Rydberg blockade on a 10-site patch of the honeycomb lattice, at detuning Δ = 1

10 atoms sit on a triangular grid of spacing 1 (dots are empty):
 .   .   1   2
   .   3   .   .
 4   .   5   6
   7   8   .   9
 .   .   .  10
A radius of 1.9 blockades 21 pairs: 1–2, 1–3, 1–5, 2–3, 2–6, 3–4, 3–5, 3–6, 3–8, 4–7, 4–8, 5–6, 5–7, 5–8, 5–9, 6–8, 6–9, 6–10, 7–8, 8–10, 9–10. No such pair may be doubly excited. In units of half the Rabi frequency, H = −Σ σˣᵢ − Δk on the allowed configurations, where k counts excited atoms and Δ = 1. Bound the lowest energy E₀.

Bounds, including those on Hψ/ψ, ⟨k⟩ and the cliques' levels, are rounded outwards (lower ones down, upper ones up). Widths come from the printed bounds.

Keeping the blockade only inside the cliques {1,2,3}, {4,7,8}, {5,6,9}, {10} enlarges the space, which can only lower the energy. Each clique is then a superatom whose drive grows as √size, with lowest level −(1 + √(1 + 4×3))/2 > −2.303 and −(1 + √(1 + 4×1))/2 > −1.619, so E₀ ≥ −3×2.303 − 1.619 = −8.528.

Off-diagonal elements are ≤ 0, so E₀ ≥ min Hψ/ψ for any ψ > 0 (Barta). The N(k) configurations with k excitations leave at most F(k) atoms free to be excited. Take ψ = 0.86ᵏ. Then Hψ/ψ (last column) is lowest for an excited set that leaves the most free:
k | N | such a set | its free atoms | F | −k/0.86 − k − 0.86F ≥
0 | 1 | {} | {1…10} | 10 | −8.6
1 | 10 | {1} | {4,6…10} | 6 | −7.33
2 | 24 | {1,4} | {6,9,10} | 3 | −6.91
3 | 17 | {2,4,5} | {10} | 1 | −7.35
4 | 1 | {2,4,5,10} | {} | 0 | −8.66
So this ψ gives E₀ ≥ −8.66. From above, ψ = 0.85ᵏ weights the rows by N×0.7225ᵏ ≈ 1, 7.23, 12.5, 6.41, 0.272. The unrounded weights give ⟨k⟩ ≥ 1.917, so E₀ ≤ −(1 + 2/0.85)⟨k⟩ ≤ −6.42.

Now let ψ be any function of k. Barta gives E₀ ≥ −7.32 if every ratio r(k) = ψ(k+1)/ψ(k) has F(k)r(k) ≤ 7.32 − k − k/r(k−1). Rounding each down:
  r(0) = 7.32/10 → 0.732
  r(1) = (7.32 − 1 − 1/0.732)/6 → 0.825
  r(2) = (7.32 − 2 − 2/0.825)/3 → 0.965
  r(3) = (7.32 − 3 − 3/0.965)/1 → 1.211
and finally 7.32 − 4 − 4/1.211 ≈ 0.017 ≥ 0. This is a tridiagonal eigenproblem with squared off-diagonals (k+1)F(k) = 10, 12, 9, 4. Rayleigh's upper bound replaces F(k) by its mean (k+1)N(k+1)/N(k), giving 10, 2²×24/10 ≈ 9.60, 3²×17/24 ≈ 6.38, 4²×1/17 ≈ 0.941.

Or each excited atom brings its own factor:
atoms | neighbours | factor | true occupation ≈
1, 7, 9 | 1: {2,3,5} | 0.71 | 0.12
2, 4, 10 | 2: {1,3,6} | 1.05 | 0.50
3, 6, 8 | 3: {1,2,4,5,6,8} | 0.5 | 0.02
5 | 5: {1,3,6,7,8,9} | 1.05 | 0.37
Of the 53 configurations, none is worse than the first of these three:
  none excited, all free: −3×0.71 − 4×1.05 − 3×0.5 ≥ −7.830
  {1,6,7} excited, none free: −3 − 2/0.71 − 1/0.5 ≥ −7.817
  {2,4,5,10} excited, none free: −4 − 4/1.05 ≥ −7.810
So E₀ ≥ −7.830, against −8.66 with one factor.

Barta's and Rayleigh's bounds, each optimized separately, with parameters counted after symmetry and widths relative to the 2.7526 that driving provably gains below −4:
  ψ(k), from the two tridiagonal eigenvalues (4 parameters): [−7.3170, −6.4857], 30%
  a factor per excited atom (4 parameters): [−7.8187, −6.6852], 41%
  × a function of k (7 parameters): [−7.1002, −6.7087], 14%
  × a factor per free atom (11 parameters): [−6.8780, −6.7457], 4.8%
  × pair factors at distance 2 in the blockade graph (16 parameters): [−6.7821, −6.7522], 1.1%
  eigenvector (all 53 configurations): [−6.7527, −6.7526]

Eigenvectors also give E₀ ≥ −6.2158 at Δ = 0.75 and −7.3781 at 1.25. By concavity in Δ, the ground state's ⟨k⟩ lies between 4(6.7526 − 6.2158) = 2.1472 and 4(7.3781 − 6.7526) = 2.502.